Raising a lower bound for paired electrons, a few operators at a time: 6 electrons in 7 orbitals of NiCl₂

NiCl₂, bent to 120°. It lies in the yz plane. We keep 6 electrons in 7 localized RHF/def2-SVP orbitals, and freeze the other 56. Filled in the mean field: 1 = s(Cl2), 2 = p(Cl2), 3 = px(Cl2). Empty: 4 = dyz(Ni), 5 = outer dxz(Cl2), 6 = outer π(Ni–Cl2), 7 = outer hybrid(Cl2). Outer orbitals lie beyond the valence shells.

We keep only the states in which every orbital is empty or holds a pair (seniority zero), so that each orbital is a pseudospin. Let b_p remove the pair from orbital p, and n_p = b_p†b_p. Operators on different orbitals commute, b_p b_p = 0 and b_p b_p† = 1 − n_p. Then H = Σ ε_p n_p + Σ_(p<q) [V_pq n_p n_q + K_pq (b_p†b_q + b_q†b_p)], where ε is the energy of a pair, V the repulsion of two pairs and K the exchange integral. It is defined by these rounded values, in millihartree, and any others are zero.
ε1 = −5980, ε2 = −4961, ε3 = −4988, ε4 = −1833, ε5 = −3223, ε6 = −3141, ε7 = −3166
V12 = 1807, V13 = 1828, V14 = 885, V15 = 2058, V16 = 1949, V17 = 1999, V23 = 1765, V24 = 1028, V25 = 1884, V26 = 1753, V27 = 1791, V34 = 1013, V35 = 1905, V36 = 1750, V37 = 1820, V45 = 1031, V46 = 1098, V47 = 1065, V56 = 1933, V57 = 1949, V67 = 1800
K12 = 87, K13 = 90, K14 = 8, K15 = 54, K16 = 68, K17 = 65, K23 = 28, K24 = 10, K25 = 68, K26 = 86, K27 = 29, K34 = 2, K35 = 88, K36 = 14, K37 = 88, K45 = 1, K46 = 7, K47 = 2, K56 = 27, K57 = 30, K67 = 26

E₀ is the lowest energy of this H for 3 pairs. Leaving out states can only raise the energy, so a lower bound for this H is not one for the whole active space. ⟨H⟩ is linear in the moments, the expectation values of normal-ordered products. As H is real, we can take the state to be real, so that a product and its adjoint have the same moment. Minimizing ⟨H⟩ over all values of the moments that meet a chosen set of necessary conditions is a semidefinite program, and gives a lower bound (the moment or sum-of-squares hierarchy, or bootstrap).

The conditions that we impose are:
- Products of occupations have the moments of some probability distribution over determinants with 3 pairs. Any other moment has the box bounds ±0.5.
- The square O†O has ⟨O†O⟩ ≥ 0 for every real combination O of the operators in a chosen basis, so that their moment matrix ⟨A†B⟩ is positive semidefinite. The basis can hold products of b, b† and n on up to two orbitals. The matrix has a block for each change in the number of pairs: b (with nb), b† (with nb†), b†b (with 1, n and nn), bb and b†b†. A moment enters the program when it first appears in H or in a condition, so a larger basis can bring new unknowns. So we test a candidate on the known part of its matrix, leaving out the operators whose products with it are new moments.

This H is small enough to diagonalize, so we do that first. To make a trial state, we take the main kets of the exact lowest state, and optimize and round their amplitudes. This trial state, which we don't normalize, gives an upper bound. Its kets list the orbitals that hold a pair.
ψ = 500|1 2 3⟩ − 21|1 3 6⟩ − 21|1 2 7⟩ − 20|1 2 5⟩ − 15|1 3 5⟩ − 12|2 3 6⟩ − 11|2 3 7⟩ − 8|2 3 5⟩ − 6|1 3 7⟩ − 3|1 3 4⟩ − 2|1 2 6⟩ − |2 3 4⟩
Its energy is U ≈ −10546.063, and its correlation energy, counted from its first ket, is 17.1. The orbitals hold 2.00, 1.99, 1.99, 0.00, 0.01, 0.00 and 0.00 electrons, each rounded separately. By the gap we mean U minus the lower bound, and by a gain or loss a rise or fall of the lower bound. We also use E₀ to judge our progress and decide when to stop.

We start with these operators in the basis:
Block b: b1, b2, b3, b4, b5, b6, b7
The bound is then −10738.0.

At each step we look for single operators or small groups that would rule out the current minimizer, and shortlist them, mainly by cheap estimates that use ψ. We try each candidate by solving again, and keep the one that raises the bound most per operator. Those that we show or work through are picked afterwards: the winner, and a sample that favours large gains and violations. Choices are made before rounding, and ties or very near ties are broken arbitrarily. Gains, losses and computed bounds follow from the rounded gaps, so a very small gain or loss shows as zero. Moments, matrix entries, weights and other diagnostics are each rounded from unrounded values, so they can disagree in the last digits, or show as zero when small. Numbers are computed in floating point unless they are called proved. Proved bounds are rounded outwards, and the windows between them come from the printed numbers, as do percentages. By the minimizer we mean the optimal moments, taken near their analytic centre if they aren't unique.

The dual solution is a certificate: it writes ⟨H⟩ as the bound plus nonnegative terms, such as weighted squares. A term's slack is its value in ψ, so the slacks add up to the gap and show where the bound, or ψ, falls short. In a tight certificate, an operator's square can therefore have a large weight only if the operator nearly annihilates ψ. A certificate's split into squares isn't unique, so squares that we quote in different places can come from different splits.

Step 1. The gap is 191.9. We try 19 candidates, and show 8.
(a) The minimizer has ⟨b1†b3⟩ = −0.5 (0.00 in ψ; coefficient 180 in ⟨H⟩, counting every term with this moment), ⟨n1⟩ = 1 and ⟨n1n3⟩ = 1.00. For O = b1† + n1b3†,
⟨O†O⟩ = [1 − ⟨n1⟩] + [⟨n1⟩ − ⟨n1n3⟩] + 2⟨b1†b3⟩ = 0.00 + 0.00 − 1.00 = −1.00, against 0.01 in ψ.
Adding b1† and n1b3† would constrain ⟨b1†b3⟩, whose box-bound term has slack 61. They gain 84.6.
(b) The minimizer has ⟨n3⟩ = 1.00. For O = b3 − 0.9 n1b3 + 0.4 b1,
⟨O†O⟩ = ⟨n3⟩ + 0.81⟨n1n3⟩ + 0.16⟨n1⟩ − 1.8⟨n1n3⟩ + 0.8⟨b1†b3⟩ = 1.00 + 0.81 + 0.16 − 1.80 − 0.40 = −0.23, against 0.17 in ψ.
Adding n1b3 would bring in 5 new moments. It gains 78.0.
(c) The minimizer has ⟨b1†b2⟩ = −0.5 (0.00 in ψ; coefficient 174 in ⟨H⟩), ⟨b2†b3⟩ = −0.50 (0.00 in ψ; coefficient 56 in ⟨H⟩) and ⟨n2⟩ = 1.00. For O = b1† + b2† + b3†,
⟨O†O⟩ = [1 − ⟨n1⟩] + [1 − ⟨n2⟩] + [1 − ⟨n3⟩] + 2⟨b1†b2⟩ + 2⟨b1†b3⟩ + 2⟨b2†b3⟩ = 0.00 + 0.00 + 0.00 − 1.00 − 1.00 − 1.00 = −3.00, against 0.02 in ψ.
Adding b1†, b2† and b3† would constrain ⟨b1†b3⟩ and ⟨b1†b2⟩, whose box-bound terms have slack 61 + 58 = 119. They gain 189.3.
Gains from other candidates: n1, b1†b3 and n1n3 → 84.6; n1b2 → 75.2; n2b1 → 70.7; n3b1 → 73.5; n1b3† and n3b1† → 84.6.
We keep n1b3. To see why n1b3 and b3 go together, note that n1b3|1 2 3⟩ = b3|1 2 3⟩. So this ket of ψ is annihilated by n1b3 − b3. Its square averages to 0.001 in ψ, against 1.0 for n1b3 alone. The new certificate has n1b3 in the square of b3 − 0.99 n1b3 + 0.08 b1 + …, with weight 1008.

Step 2. The gap is 113.9. We try 24 candidates, and show 11.
Terms with most slack, taking at most one from each block: 158(0.5 + ⟨b1†b2⟩) has 79; 45(0.5 + ⟨n1b2†b3⟩) has 23.
(a) The minimizer has ⟨b1†b2⟩ = −0.5 (0.00 in ψ; coefficient 174 in ⟨H⟩), ⟨n1⟩ = 0.99, ⟨n2⟩ = 1.00 and ⟨n1n2⟩ = 0.99. For O = b2 − 0.9 n1b2 + 0.5 b1,
⟨O†O⟩ = ⟨n2⟩ + 0.81⟨n1n2⟩ + 0.25⟨n1⟩ − 1.8⟨n1n2⟩ + ⟨b1†b2⟩ = 1.00 + 0.80 + 0.25 − 1.78 − 0.50 = −0.23, against 0.26 in ψ.
Adding n1b2 would bring in 4 new moments, and constrain ⟨n1b2†b3⟩, whose box-bound term has slack 23. It gains 63.7.
(b) For O = b1 − 0.9 n2b1 + 0.4 b2,
⟨O†O⟩ = ⟨n1⟩ + 0.81⟨n1n2⟩ + 0.16⟨n2⟩ − 1.8⟨n1n2⟩ + 0.8⟨b1†b2⟩ = 0.99 + 0.80 + 0.16 − 1.78 − 0.40 = −0.23, against 0.17 in ψ.
Adding n2b1 would bring in 5 new moments. It gains 69.5.
(c) The minimizer has ⟨n1b2†b3⟩ = −0.5 (0.00 in ψ; coefficient 0 in ⟨H⟩) and ⟨n1n3⟩ = 0.99. For O = b2†b1 + b3†b1,
⟨O†O⟩ = [⟨n1⟩ − ⟨n1n2⟩] + [⟨n1⟩ − ⟨n1n3⟩] + 2⟨n1b2†b3⟩ = 0.00 + 0.00 − 1.00 = −1.00, against 0.01 in ψ.
Adding b2†b1 and b3†b1 would constrain ⟨n1b2†b3⟩, whose box-bound term has slack 23. They gain 22.9.
Gains from other candidates: the constant, b2†b1 and b3†b1 → 90.0; n3b1 → 6.6; n3b2 → 21.1; b1† and b2† → 78.8; b1† and n1b2† → 79.0; b2† and n2b1† → 78.9; n1b2† and n2b1† → 79.0; n1b2† and n2b3† → 22.9.
We keep n2b1. Note that n2b1|1 2 3⟩ = b1|1 2 3⟩. So this ket of ψ is annihilated by n2b1 − b1. Its square averages to 0.003 in ψ, against 1.0 for n2b1 alone. The new certificate has n2b1 in the square of b1 − n2b1 + 0.12 b2 + 0.06 n1b3, with weight 662.

Step 3. The gap is 44.4. We try 28 candidates, and show 10.
Terms with most slack: the square of b1 − 0.92 n2b1 + 0.5 b3 + 0.41 b5 + … with weight 572 has 16; 24(0.5 + ⟨b2†b3⟩) has 12.
(a) The minimizer has ⟨n1b2†b3⟩ = −0.5 (0.00 in ψ; coefficient 0 in ⟨H⟩), ⟨n2⟩ = 0.99, ⟨n1n3⟩ = 1.00 and ⟨n2n3⟩ = 0.99. For O = b2 − 0.9 n3b2 + 0.4 n1b3,
⟨O†O⟩ = ⟨n2⟩ + 0.81⟨n2n3⟩ + 0.16⟨n1n3⟩ − 1.8⟨n2n3⟩ + 0.8⟨n1b2†b3⟩ = 0.99 + 0.80 + 0.16 − 1.78 − 0.40 = −0.23, against 0.17 in ψ.
Adding n3b2 would bring in 5 new moments. It gains 18.5.
(b) The minimizer has ⟨b2†b3⟩ = −0.5 (0.00 in ψ; coefficient 56 in ⟨H⟩). For O = b2† + n2b3†,
⟨O†O⟩ = [1 − ⟨n2⟩] + [⟨n2⟩ − ⟨n2n3⟩] + 2⟨b2†b3⟩ = 0.01 + 0.00 − 1.00 = −0.99, against 0.01 in ψ.
Adding b2† and n2b3† gains 19.1.
(c) The minimizer has ⟨n1⟩ = 1.00 and ⟨n1n2⟩ = 0.99. For O = b2†b1 + b3†b1,
⟨O†O⟩ = [⟨n1⟩ − ⟨n1n2⟩] + [⟨n1⟩ − ⟨n1n3⟩] + 2⟨n1b2†b3⟩ = 0.01 + 0.00 − 1.00 = −0.99, against 0.01 in ψ.
Adding b2†b1 and b3†b1 gains 19.1.
Gains from other candidates: b3†b2, n3 and n2n3 → 19.1; n1b2 → 9.5; n2b3 → 18.4; b3† and n3b2† → 19.1; n1b2† and n2b3† → 19.1; n1b2†, n2b3† and n3b2† → 19.2; n2b3† and n3b2† → 19.1.
We keep n3b2. Note that n3b2|1 2 3⟩ = b2|1 2 3⟩. So this ket of ψ is annihilated by n3b2 − b2. Its square averages to 0.003 in ψ, against 1.0 for n3b2 alone. The new certificate has n3b2 in the square of b2 − n3b2 + …, with weight 644.

If a square averages to −v at the minimizer, forcing it up to zero should raise the bound by about kv²/2, where k is its stiffness. A new operator often gains more than that, since it allows other squares too. One extra solve gives the stiffness of every square: 1/k = gᵀ(∇²Φ)⁻¹g, where g is the gradient of that average with respect to the independent moments, and Φ = −μ Σ log det is the interior-point solver's barrier, summed over the blocks and scalar inequalities, at the central path's point with μ = gap/200. These estimates can be a poor guide, so we leave them out at steps where box bounds account for much of the gap, and out of a step's table, or its set of worked examples, if that has an estimate far above the gap.

Step 4. The gap is 25.94. We try 29 candidates, and show 8.
The off-diagonal moments that lower the minimizer's energy most, relative to ψ, are ⟨b1†b2⟩ = −0.11 (0.00 in ψ; coefficient 174 in ⟨H⟩), ⟨b1†b3⟩ = −0.06 (0.00 in ψ; coefficient 180 in ⟨H⟩), ⟨b3†b7⟩ = −0.059 (−0.042 in ψ; coefficient 176 in ⟨H⟩) and ⟨b2†b6⟩ = −0.058 (−0.042 in ψ; coefficient 172 in ⟨H⟩).
add | lowest eigenvector of the enlarged matrix | eigenvalue −v | eigenvector's square in ψ | k | kv²/2 | gain
b1†b3, b2†b3 | 0.7 b1†b3 + 0.7 b2†b3 | −0.11 | 0.004 | 3700 | 22 | 11.79
n1b2 | 0.6 n1b2 − 0.5 b1 + 0.5 n2b1 − 0.3 b2 + … | −0.064 | 0.0050 | 9200 | 19 | 11.88
n1b6 | 0.8 b6 − 0.5 n1b6 + 0.3 n2b1 − 0.3 b1 + … | −0.0029 | 0.00066 | 380000 | 1.6 | 0.39
n2b6 | 0.9 n2b6 + 0.5 b6 + 0.04 n2b1 + 0.03 b1 + … | −0.0040 | 0.0015 | 40000 | 0.32 | 0.03
b1†, n1b2† | 0.7 b1† + 0.7 n1b2† | −0.11 | 0.004 | 3700 | 22 | 11.87
b2†, n2b1† | 0.7 n2b1† + 0.7 b2† | −0.11 | 0.004 | 3700 | 22 | 11.82
n1b2†, n2b1† | 0.7 n2b1† + 0.7 n1b2† | −0.11 | 0.004 | 3700 | 22 | 11.87
n1b2†, n3b1† | 0.7 n3b1† + 0.7 n1b2† | −0.11 | 0.004 | 3700 | 22 | 11.87
We keep n1b2. The new certificate has n1b2 in the square of b1 − 0.98 n2b1 + 0.26 b3 − 0.25 n1b2 + …, with weight 322.

Step 5. The gap is 14.06. We try 28 candidates, and show 7.
(a) The minimizer has ⟨n2b1†b3⟩ = −0.08 (0.00 in ψ; coefficient 0 in ⟨H⟩), ⟨n2⟩ = 1.00, ⟨n1n2⟩ = 0.99 and ⟨n2n3⟩ = 0.99. For O = b1†b2 + b3†b2,
⟨O†O⟩ = [⟨n2⟩ − ⟨n1n2⟩] + [⟨n2⟩ − ⟨n2n3⟩] + 2⟨n2b1†b3⟩ = 0.010 + 0.010 − 0.160 = −0.140, against 0.008 in ψ.
Adding b1†b2 and b3†b2 would give the enlarged matrix the lowest eigenvalue −0.072, whose eigenvector's square has stiffness 3500, which suggests a gain of 9.1. They gain 6.95.
(b) The minimizer has ⟨b1†b3⟩ = −0.08 (0.00 in ψ; coefficient 180 in ⟨H⟩), ⟨n1⟩ = 0.99, ⟨n3⟩ = 0.99 and ⟨n1n3⟩ = 0.988. For O = b1 + b3 − n1b3 − n3b1,
⟨O†O⟩ = ⟨n1⟩ + ⟨n3⟩ + 2⟨n1n3⟩ + 2⟨b1†b3⟩ − 4⟨n1n3⟩ = 0.990 + 0.990 + 1.976 − 0.160 − 3.952 = −0.156, against 0.008 in ψ.
Adding n3b1 would bring in 4 new moments, and give eigenvalue −0.043 and stiffness 9100, so we expect 8.4. It gains 6.95.
(c) For O = n3b1† + n2b3†,
⟨O†O⟩ = [⟨n3⟩ − ⟨n1n3⟩] + [⟨n2⟩ − ⟨n2n3⟩] + 2⟨n2b1†b3⟩ = 0.002 + 0.010 − 0.160 = −0.148, against 0.008 in ψ.
Adding n3b1† and n2b3† would give eigenvalue −0.072 and stiffness 3500, so we expect 9.1. They gain 6.95.
Gains from other candidates: b3†b1, n3 and n1n3 → 6.95; n2b3 → 2.18; n1b2†, n2b1† and n2b3† → 11.38; n1b3† and n3b1† → 6.95.
We keep n3b1.

Step 6. The gap is 7.11. We try 26 candidates, and show 8.
Terms with most slack: the square of b2 − 0.94 n3b2 + 0.65 b5 + 0.62 b7 + … with weight 215 has 3.5.
(a) The minimizer has ⟨b2†b3⟩ = −0.10 (0.00 in ψ; coefficient 56 in ⟨H⟩), ⟨n2⟩ = 1, ⟨n3⟩ = 0.99 and ⟨n2n3⟩ = 0.989. For O = b3 − n2b3 + 0.9 b2 − 0.9 n3b2,
⟨O†O⟩ = ⟨n3⟩ + 1.81⟨n2n3⟩ + 0.81⟨n2⟩ − 3.62⟨n2n3⟩ + 1.8⟨b2†b3⟩ = 0.990 + 1.790 + 0.810 − 3.580 − 0.180 = −0.170, against 0.009 in ψ.
Adding n2b3 would bring in 4 new moments, and give eigenvalue −0.069 and stiffness 6000, so we expect 14, except that a gain can't exceed the gap. It gains 4.33.
(b) The minimizer has ⟨n1b2†b3⟩ = −0.10 (0.00 in ψ; coefficient 0 in ⟨H⟩), ⟨n1⟩ = 1.00 and ⟨n1n2⟩ = 1.00. For O = n1b2† + 0.9 n2b3†,
⟨O†O⟩ = [⟨n1⟩ − ⟨n1n2⟩] + 0.81[⟨n2⟩ − ⟨n2n3⟩] + 1.8⟨n1b2†b3⟩ = 0.000 + 0.009 − 0.180 = −0.171, against 0.009 in ψ.
Adding n1b2† and n2b3† would give eigenvalue −0.10 and stiffness 3200, so we expect 16, except that a gain can't exceed the gap. They gain 4.33.
(c) The minimizer has ⟨n3n6⟩ = 0.0001 (0.0023 in ψ) and ⟨n3b2†b6⟩ = −0.048. For O = n3b6 + 0.05 n3b2,
⟨O†O⟩ = ⟨n3n6⟩ + 0.0025⟨n2n3⟩ + 0.1⟨n3b2†b6⟩ = 0.0001 + 0.0025 − 0.0048 = −0.0022, against 0.00064 in ψ.
Adding n3b6 would bring in 5 new moments, and give eigenvalue −0.0059 and stiffness 73000, so we expect 1.3. It gains 0.66.
Gains from other candidates: b2†b1 and b3†b1 → 4.32; n3b5 → 0.34; n1b2† and n1b3† → 4.32; n1b2†, n2b3† and n3b2† → 4.33; n2b3† and n3b2† → 4.33.
We keep n2b3.

Step 7. The gap is 2.780. We try 26 candidates, and show 11.
(a) The minimizer has ⟨n1n6⟩ = 0.00322 (0.0018 in ψ), ⟨b1†b6⟩ = −0.035 (−0.024 in ψ; coefficient 136 in ⟨H⟩), ⟨n1⟩ = 1.00 and ⟨n6⟩ = 0.0032. For O = b6 − 0.8 n1b6 + 0.03 b1,
⟨O†O⟩ = ⟨n6⟩ + 0.64⟨n1n6⟩ + 0.0009⟨n1⟩ − 1.6⟨n1n6⟩ + 0.06⟨b1†b6⟩ = 0.00320 + 0.00206 + 0.00090 − 0.00515 − 0.00210 = −0.00109, against 0.00011 in ψ.
Adding n1b6 would bring in 5 new moments, and give eigenvalue −0.00075 and stiffness 1400000, so we expect 0.39. It gains 0.262.
(b) The minimizer has ⟨n2b1†b4⟩ = −0.0056 (−0.002 in ψ; coefficient 0 in ⟨H⟩), ⟨n1n2⟩ = 1.00 and ⟨n2n4⟩ = 0. For O = n2b4 + 0.006 n2b1,
⟨O†O⟩ = ⟨n2n4⟩ + 0.000036⟨n1n2⟩ + 0.012⟨n2b1†b4⟩ = 0.000000 + 0.000036 − 0.000067 = −0.000031, against 0.000016 in ψ.
Adding n2b4 would bring in 5 new moments, and give eigenvalue −0.000053 and stiffness 3600000, so we expect 0.005. It gains 0.003.
(c) The minimizer has ⟨n3n5⟩ = 0.0004 (0.0011 in ψ), ⟨n3b1†b5⟩ = −0.025 (−0.016 in ψ; coefficient 0 in ⟨H⟩), ⟨n1n3⟩ = 0.99, ⟨n2n3⟩ = 0.99, ⟨n3b1†b2⟩ = 0.00 and ⟨n3b2†b5⟩ = −0.031. For O = n3b5 + 0.03 n3b2 + 0.02 n3b1,
⟨O†O⟩ = ⟨n3n5⟩ + 0.0009⟨n2n3⟩ + 0.0004⟨n1n3⟩ + 0.06⟨n3b2†b5⟩ + 0.04⟨n3b1†b5⟩ + 0.0012⟨n3b1†b2⟩ = 0.00040 + 0.00089 + 0.00040 − 0.00186 − 0.00100 + 0.00000 = −0.00117, against 0.00002 in ψ.
Adding n3b5 would bring in 5 new moments, and give eigenvalue −0.0020 and stiffness 11000, so we expect 0.022. It gains 0.008.
Gains from other candidates: b1†b2, b3†b2 and b6†b2 → 0.381; b1†b6 and n1n2 → 0.262; n1b7 → 0.189; n2b6 → 0.026; n2b7 → 0.002; n3b7 → 0.010; b2†, n2b1† and n2b6† → 0.675; n1b2†, n2b1† and n2b6† → 0.674.
We keep n1b6. Note that n1b6|1 3 6⟩ = n1b2|1 2 3⟩. These kets have amplitudes −21 and 500 in ψ, so they cancel in n1b6 + 0.042 n1b2. Its square averages to 0.000022 in ψ, against 0.0018 for n1b6 alone. The new certificate has n1b6 in the square of n1b6 − 0.55 b6 + 0.04 n1b2 + …, with weight 4216.

Step 8. The gap is 2.518. We try 21 candidates, and show 9.
Off the diagonal, the energy is lowered most by ⟨b1†b7⟩ = −0.032 (−0.022 in ψ; coefficient 130 in ⟨H⟩), ⟨b1†b5⟩ = −0.025 (−0.016 in ψ; coefficient 108 in ⟨H⟩), ⟨b1†b3⟩ = −0.002 (0.002 in ψ; coefficient 180 in ⟨H⟩) and ⟨b1†b6⟩ = −0.028 (−0.024 in ψ; coefficient 136 in ⟨H⟩).
add | eigenvector | −v | in ψ | k | kv²/2 | gain
b1†b7, n1n3 | b1†b7 + 0.03 n1n3 | −0.0010 | 0.00010 | 560000 | 0.28 | 0.222
n1b5 | 0.9 b5 − 0.5 n1b5 + … | −0.00039 | 0.000065 | 2300000 | 0.17 | 0.163
n1b7 | 0.9 b7 − 0.5 n1b7 + … | −0.00064 | 0.000078 | 1500000 | 0.31 | 0.223
n2b4 | 0.9 n2b4 + 0.5 b4 + … | −0.000054 | 0.000029 | 3700000 | 0.005 | 0.002
n2b5 | 0.8 n2b5 + 0.5 b5 + 0.03 n2b3 + … | −0.00079 | 0.00019 | 9300 | 0.003 | 0.003
n2b6 | 0.8 n2b6 + 0.4 b6 + 0.4 n1b6 + … | −0.000077 | 0.000060 | 20000 | <0.001 | 0.001
n3b5 | 0.8 n3b5 + 0.5 b5 + 0.03 n3b2 + … | −0.00036 | 0.00019 | 9400 | 0.001 | 0.001
n3b7 | 0.9 n3b7 + 0.5 b7 + 0.03 n3b1 + … | −0.0020 | 0.00021 | 14000 | 0.028 | 0.010
b1†b6†, b1†b7† | 0.8 b1†b6† − 0.5 b1†b7† | −0.00059 | 0.00029 | 2400000 | 0.42 | 0.278
We keep n1b7. Note that n1b7|1 2 7⟩ = n1b3|1 2 3⟩. These kets have amplitudes −21 and 500 in ψ, so they cancel in n1b7 + 0.042 n1b3. Its square averages to 0.00015 in ψ, against 0.0019 for n1b7 alone. The new certificate has n1b7 in the square of n1b7 − 0.53 b7 + 0.04 n1b3 + …, with weight 4251.

Step 9. The gap is 2.295. We try 23 candidates.
Terms with most slack: the square of n1b3 + 0.86 n1b2 − 0.66 b3 − 0.65 b1 + … with weight 217 has 1.4.
As a check, we then solve for each operator not yet in block b, with these gains: n1b4 → 0.013; n1b5 → 0.087; n2b4 → 0.004; n2b5 → 0.000; n2b6 → 0.030; n2b7 → 0.031; n3b4 → 0.006; n3b5 → 0.004; n3b6 → 0.019; n3b7 → 0.019; n4b1 → 0.000; n4b2 → 0.000; n4b3 → 0.000; n4b5 → 0.000; n4b6 → 0.000; n4b7 → 0.000; n5b1 → 0.000; n5b2 → 0.000; n5b3 → 0.000; n5b4 → 0.004; n5b6 → 0.000; n5b7 → 0.000; n6b1 → 0.000; n6b2 → 0.001; n6b3 → 0.001; n6b4 → 0.000; n6b5 → 0.000; n6b7 → 0.189; n7b1 → 0.000; n7b2 → 0.000; n7b3 → 0.000; n7b4 → 0.000; n7b5 → 0.000; n7b6 → 0.186.
The best of these is also the best of our candidates. We keep n6b7. The new certificate has n6b7 in the square of b7 − 0.98 n1b7 − 0.92 b6 − 0.37 n6b7 + …, with weight 896.

Step 10. The gap is 2.106. We try 27 candidates, and show 10.
(a) The minimizer has ⟨n3b1†b5⟩ = −0.025 (−0.016 in ψ; coefficient 0 in ⟨H⟩), ⟨n1n3⟩ = 0.99, ⟨n2n3⟩ = 0.99, ⟨n3n5⟩ = 0.00111, ⟨n3b1†b2⟩ = 0.00 and ⟨n3b2†b5⟩ = −0.032. For O = n3b5 + 0.03 n3b1 + 0.03 n3b2,
⟨O†O⟩ = ⟨n3n5⟩ + 0.0009⟨n1n3⟩ + 0.0009⟨n2n3⟩ + 0.06⟨n3b1†b5⟩ + 0.06⟨n3b2†b5⟩ + 0.0018⟨n3b1†b2⟩ = 0.00111 + 0.00089 + 0.00089 − 0.00150 − 0.00192 + 0.00000 = −0.00053, against 0.00020 in ψ.
Adding n3b5 would bring in 8 new moments, and give eigenvalue −0.00092 and stiffness 11000, so we expect 0.005. It gains 0.004.
(b) The minimizer has ⟨b1†b3⟩ = −0.0024 (0.002 in ψ; coefficient 180 in ⟨H⟩), ⟨n1⟩ = 0.9987, ⟨n3⟩ = 0.9955, ⟨n1n3⟩ = 0.9942, ⟨n3n7⟩ = 0.00, ⟨n1b3†b7⟩ = −0.044 and ⟨n3b1†b7⟩ = −0.025. For O = n3b1† + 0.8 n1b3† + 0.06 n3b7†,
⟨O†O⟩ = [⟨n3⟩ − ⟨n1n3⟩] + 0.64[⟨n1⟩ − ⟨n1n3⟩] + 0.0036[⟨n3⟩ − ⟨n3n7⟩] + 1.6⟨b1†b3⟩ + 0.12⟨n3b1†b7⟩ + 0.096⟨n1b3†b7⟩ = 0.0013 + 0.0029 + 0.0036 − 0.0038 − 0.0030 − 0.0042 = −0.0032, against 0.0031 in ψ.
Adding n1b3†, n3b1† and n3b7† would give eigenvalue −0.0021 and stiffness 340000, so we expect 0.75. They gain 0.344.
Gains from other candidates: b1†b3, b2†b3 and b6†b3 → 0.169; n1b5 → 0.094; n2b7 → 0.005; n3b4 → 0.001; n6b3 → 0.015; b5†, n1b3† and n3b1† → 0.324; n1b3†, n3b1† and n1b5† → 0.324; n1b3†, n3b1† and n3b5† → 0.324.
We keep n1b3†, n3b1† and n3b7†.

Step 11. The gap is 1.762. We try 32 candidates, and show 9.
(a) The minimizer has ⟨n3b1†b2⟩ = −0.002 (0.002 in ψ; coefficient 0 in ⟨H⟩). For A = n3b1†, B = n3b2†, C = b6† and D = b5†,
⟨A†A⟩ = ⟨n3⟩ − ⟨n1n3⟩ = 0.0012
⟨A†B⟩ = ⟨n3b1†b2⟩ = −0.0019, ⟨B†B⟩ = ⟨n3⟩ − ⟨n2n3⟩ = 0.0030
⟨A†C⟩ = ⟨n3b1†b6⟩ = −0.027, ⟨B†C⟩ = ⟨n3b2†b6⟩ = −0.045, ⟨C†C⟩ = 1 − ⟨n6⟩ = 1.00
⟨A†D⟩ = ⟨n3b1†b5⟩ = −0.025, ⟨B†D⟩ = ⟨n3b2†b5⟩ = −0.032, ⟨C†D⟩ = ⟨b5†b6⟩ = 0.00, ⟨D†D⟩ = 1 − ⟨n5⟩ = 1.00
So O = A + B + 0.1C + 0.06D has ⟨O†O⟩ = −0.0072, against 0.0026 in ψ.
Adding b5†, b6† and n3b2† would bring in the new moments ⟨n3b5†b7⟩ and ⟨n3b6†b7⟩, and give eigenvalue −0.0066 and stiffness 50000, so we expect 1.1. They gain 0.689, and separately they gain 0.116, 0.016 and 0.188.
(b) The minimizer has ⟨n6b3†b7⟩ = −0.0030 (0.0000 in ψ; coefficient 0 in ⟨H⟩), ⟨n3n6⟩ = 0.0027 and ⟨n6n7⟩ = 0.0001. For O = n6b7 + 0.7 n6b3,
⟨O†O⟩ = ⟨n6n7⟩ + 0.49⟨n3n6⟩ + 1.4⟨n6b3†b7⟩ = 0.0001 + 0.0013 − 0.0042 = −0.0028, against 0.0011 in ψ.
Adding n6b3 would bring in 6 new moments, and give eigenvalue −0.0038 and stiffness 200, so we expect 0.001. It gains 0.008.
Gains from other candidates: b1†b5 and n1n2 → 0.066; b2†b1, b3†b1 and b5†b1 → 0.071; n1b5 → 0.066; b5†, b7† and n3b2† → 0.636; n1b5† → 0.116; n3b2† → 0.188; n3b5† → 0.116.
We keep b5†, b6† and n3b2†.

Step 12. The gap is 1.073. We try 30 candidates, and show 8.
Off the diagonal, the energy is lowered most by ⟨b1†b5⟩ = −0.021 (−0.016 in ψ; coefficient 108 in ⟨H⟩), ⟨b1†b7⟩ = −0.0253 (−0.0218 in ψ; coefficient 130 in ⟨H⟩) and ⟨b3†b7⟩ = −0.0438 (−0.0417 in ψ; coefficient 176 in ⟨H⟩).
add | eigenvector | −v | in ψ | k | kv²/2 | gain
b7†b5, n3n7 | 0.7 n3n7 − 0.7 b7†b5 | −0.50 | 0.001 | 3.5 | 0.44 | 0.127
n3b5 | 0.7 b7 − 0.7 n3b5 + … | −0.50 | <0.001 | 3.5 | 0.44 | 0.134
n3b7 | 0.7 n3b7 − 0.5 b5 − 0.4 b6 + … | −0.64 | <0.001 | 5.3 | 1.1 | 0.565
b7† | 0.7 n3b7† − 0.6 b7† − 0.3 b5† − 0.2 b6† + … | −0.19 | 0.16 | 18 | 0.32 | 0.557
n1b7† | 0.7 n3b7† − 0.6 n1b7† − 0.3 b5† − 0.2 b6† + … | −0.19 | 0.16 | 18 | 0.32 | 0.558
n7b5† | 0.9 n7b5† − 0.4 n3b7† + 0.2 b5† | −0.24 | 0.21 | 4.2 | 0.12 | 0.101
n7b6† | 0.9 n7b6† − 0.4 n3b7† + 0.1 b6† | −0.16 | 0.15 | 4.3 | 0.055 | 0.121
b3b5, b3b7 | 0.7 b3b5 − 0.7 b3b7 | −0.50 | <0.001 | 3.5 | 0.44 | 0.128
We keep n3b7.

Step 13. The gap is 0.508. We try 30 candidates, and show 8.
Slack in each block or other part of the certificate, leaving out any that rounds to zero: b 0.49, b† 0.02.
Terms with most slack: the square of b5 + 0.86 b2 + 0.68 b6 + 0.62 b7 + … with weight 218 has 0.40.
add | eigenvector | −v | in ψ | k | kv²/2 | gain
n2b5 | 0.8 n2b5 + 0.5 b5 + 0.03 n2b3 + … | −0.000059 | 0.000016 | 79000 | <0.001 | 0.001
n3b4 | 0.9 n3b4 + 0.5 b4 + … | −0.00013 | 0.000030 | 2300000 | 0.019 | 0.003
b2†, n2b1† | 0.7 n2b1† + 0.6 b2† + 0.3 n1b3† + 0.1 n3b1† + … | −0.0019 | 0.00007 | 340000 | 0.61 | 0.311
b3† | 0.7 n3b2† + 0.7 b3† + 0.05 b5† + 0.04 n3b7† + … | −0.00091 | 0.000052 | 580000 | 0.24 | 0.142
n2b1† | 0.8 n2b1† + 0.6 n1b3† + 0.3 n3b1† + 0.05 n3b7† + … | −0.00087 | 0.000035 | 74000 | 0.028 | 0.014
n2b3† | 0.7 n2b3† + 0.6 n3b2† + 0.4 n3b1† + 0.05 b5† + … | −0.0011 | 0.00006 | 180000 | 0.11 | 0.133
b3b4, b3b7 | b3b4 − 0.3 b3b7 | −0.000064 | 0.000025 | 6900000 | 0.014 | 0.003
b1†b3†, b2†b3† | 0.7 b1†b3† + 0.7 b2†b3† | −0.0016 | 0 | 810000 | 1.0 | 0.283
We keep b2† and n2b1†. The new certificate has b2† in the square of n2b1† + 0.38 b2† − 0.21 n3b2† + 0.17 n3b1† + …, with weight 285.

Step 14. The gap is 0.197. We try 29 candidates, and show 6.
Slack by part: determinants 0.006, b 0.171, b† 0.020.
Terms with most slack: the square of b5 − 0.7 n3b7 + 0.47 b7 + 0.45 b6 + … with weight 1248 has 0.08; the square of n3b1† + 0.29 n2b1† + 0.2 b2† + 0.19 n1b3† + … with weight 429 has 0.020.
add | eigenvector | −v | in ψ | k | kv²/2 | gain
n3b4 | 0.9 n3b4 + 0.5 b4 + … | −0.00015 | 0.000035 | 1100000 | 0.012 | 0.010
n5b4 | 0.8 b4 − 0.6 n5b4 − 0.1 b5 | −0.000029 | 0.000021 | 8000000 | 0.003 | 0.005
b3† | 0.7 b3† + 0.5 n3b2† + 0.5 b2† + 0.06 b5† + … | −0.00052 | 0.000086 | 660000 | 0.089 | 0.020
b4† | 0.5 n3b2† + 0.5 n2b1† + 0.5 b2† + 0.013 b4† + … | −0.00017 | 0.000093 | 2100000 | 0.030 | 0.030
n2b3† | 0.7 n2b3† + 0.5 n3b2† + 0.4 b2† + 0.1 n1b3† + … | −0.00055 | 0.000085 | 510000 | 0.077 | 0.020
b1†b2†, b1†b3† | 0.7 b1†b2† + 0.7 b1†b3† | −0.00037 | 0 | 1400000 | 0.10 | 0.017
We keep b4†.

With 19 operators added, the bound is −10546.230 and the gap is 0.167. We stop here, because little is left to gain in this way.

Gains from completing one block: b†b → 0.069; b → 0.062; b† → 0.068; bb → 0.010; b†b† → 0.033.
Putting every allowed operator into the basis would leave a gap of 0.098.

To see which of the first 13 choices still matter, we take each out of the final basis in turn:
operators | gain when added | loss if removed now
n1b3 | 78.0 | 0.386
n2b1 | 69.5 | 0.037
n3b2 | 18.5 | 0.089
n1b2 | 11.88 | 0.051
n3b1 | 6.95 | 0.421
n2b3 | 4.33 | 0.000
n1b6 | 0.262 | 0.006
n1b7 | 0.223 | 0.012
n6b7 | 0.189 | 0.000
n1b3†, n3b1†, n3b7† | 0.344 | 1.307
b5†, b6†, n3b2† | 0.689 | 1.244
n3b7 | 0.565 | 0.654
b2†, n2b1† | 0.311 | 0.317

A cheaper search takes the candidate with the highest score per operator at each step, without trying the others. Let −v be the lowest eigenvalue that the candidate's block would have at the minimizer, and s the average in ψ of that eigenvector's square. From the same start, each score picks up to 15 operators, and stops sooner if it finds no candidate that fits. These are its picks, and the gap after each:
By the violation v: b1†, b2† and b3† → 2.629; b5† → 2.002; b6† → 1.166; b7† → 0.405; n2b1† → 0.345; n2b1 → 0.331; n6b2† → 0.319; n3b1† → 0.238; n3b1 → 0.179; n6b5† → 0.177; n6b7† → 0.177; n6b5 → 0.176; n5b1† → 0.169.
By the relative violation v/(v + s): n1b3 → 113.9; n3b1 → 107.3; n1b7 → 107.2; n1b4 → 107.2; n1b5 → 107.2; n1b6 → 107.2; n6b7 → 107.2; n6b5 → 107.2; n6b1 → 107.1; n2b6 → 107.1; n2b4 → 107.1; n5b7 → 107.1; n5b4 → 107.1; n5b1 → 107.0; n6b3 → 107.0.
By their product v²/(v + s): b1†, b2† and b3† → 2.629; b5† → 2.002; b6† → 1.166; b7† → 0.405; n2b1† → 0.345; n2b1 → 0.331; n6b2† → 0.319; n3b1† → 0.238; n3b1 → 0.179; n6b5† → 0.177; n6b5 → 0.177; n6b7† → 0.176; n5b1† → 0.169.
The search above left 1.073 after 15 operators.

The sum-of-squares certificate for the conditions that we chose, rounded to rational numbers and verified in exact arithmetic, proves E₀ ≥ −10546.230. These are some of its main squares:
weight | operator | slack
4269 | n3b7 − 0.62 b7 + 0.12 n1b7 + … | 0.019
3574 | n1b7 − 0.56 b7 + 0.03 n1b3 + … | 0.015
3320 | n1b6 − 0.5 b6 + 0.04 n1b2 + … | 0.018
1865 | b5 + 0.05 b3 + 0.03 b2 + 0.03 b1 + … | 0.048
931 | n3b1† − 0.25 n3b2† + 0.16 b2† + 0.11 n1b3† + … | 0.010
841 | b6 + 0.04 b2 + 0.04 b1 + … | 0.019

With the trial state, we have proved −10546.230 ≤ E₀ ≤ −10546.063, a window of 0.167, or 1.0% of ψ's correlation energy. Our earlier diagonalization gave E₀ ≈ −10546.161, so the lower bound is off by 0.069 and the upper by 0.098.